The best order of 5 unequal ions in a linear harmonic trap

5 classical particles move on the x axis: 4 of kind A (charge q = 1, trap energy 2x²) and 1 of kind B (charge q = 3, trap energy 1.5x²). A pair at distance r adds qq′/r. Find the order in the ground state, and enclose its energy E₀.

Bounds, including the cost of other orders, are rounded outwards (lower ones down, upper ones up), and the closest rival's energy down and its slack up. Percentages come from the printed bounds.

Clusters first. Write each trap energy as kx²/2. The k total 19, so Lagrange's identity bounds the trap energy below by Σ_pairs kk′r²/38, and each pair can be minimized alone.
pair | number | energy | best r | minimum
AA | 6 | (8/19)r² + 1/r | 1.059 | 1.4165
AB | 4 | (6/19)r² + 3/r | 1.681 | 2.6770
So E₀ ≥ 19.20. The sum of a triple's three such pair energies has the minimum (certified as below) AAA 4.7412 (×4), AAB 7.1693 (×6). Each pair lies in 3 triples, and dividing the total by 3 gives E₀ ≥ 20.66. The 5 clusters of 4, divided by 3, give 21.72.

In a fixed order each pair energy is convex in x′ − x, so it lies above its tangent at trial positions, a constant force qq′/r². The particles then decouple. With G the net force on one from the others, minimizing kx²/2 − Gx gives E ≥ E_trial − Σ (kx − G)²/(2k) for that whole order. Take AAAAB at −1.13, −0.55, −0.03, 0.52, 1.59. For each later particle, a row gives the distance, the pair energy and the force on that particle.
A₁ | 0.58, 1.72414, 2.973 | 1.1, 0.90909, 0.826 | 1.65, 0.60606, 0.367 | 2.72, 1.10294, 0.405
A₂ | 0.52, 1.92308, 3.698 | 1.07, 0.93458, 0.873 | 2.14, 1.40187, 0.655
A₃ | 0.55, 1.81818, 3.306 | 1.62, 1.85185, 1.143
A₄ | 1.07, 2.80374, 2.62
particle | G | kx | slack
A₁ | −4.571 | −4.52 | 0.00033
A₂ | −2.253 | −2.2 | 0.00035
A₃ | 0.075 | −0.12 | 0.0048
A₄ | 1.926 | 2.08 | 0.0030
B₅ | 4.823 | 4.77 | 0.00047
The rows' pair energies sum to 4.34223 + 4.25953 + 3.67003 + 2.80374, and the trap adds 7.49355. The minimum for AAAAB is therefore in [22.5601, 22.5691].

trial for AAAAB | lower | upper | gap/E₀
equal spacing 0.7 from −1.3, matched to the equilibrium | 14.6 | 23.9 | 41%
equilibrium rounded to 0.1 | 21.5 | 22.7 | 5.3%
equilibrium rounded to 0.01 | 22.5601 | 22.5691 | 0.040%
equilibrium rounded to 0.001 | 22.568132 | 22.568165 | 0.00015%
Measured from the final upper bound, the cluster bounds leave 15%, 8.5% and 3.8%.

The closest rival, AAABA, taken at −1.2, −0.6, −0.1, 0.7, 1.5, has the unbalanced forces 0.228, −0.824, 0.148, 0.506, −0.558, so it can't go below its energy less its slack, 26.288 − 0.176 = 26.112. Certifying all 3 orders (up to reflection) at their equilibria, in interval arithmetic, took under 0.01 s.
rank | order | spacings | E, at least
1 | AAAAB | 0.58, 0.53, 0.54, 1.08 | 22.568160
2 | AAABA | 0.57, 0.52, 0.81, 0.77 | 26.26
3 | AABAA | 0.57, 0.74, 0.74, 0.57 | 27.28
The first equilibrium's energy is at most 22.568161. So 22.568160 ≤ E₀ ≤ 22.568161, and the ground state is AAAAB. Any inequivalent order costs at least 3.6 more, about 16% of E₀.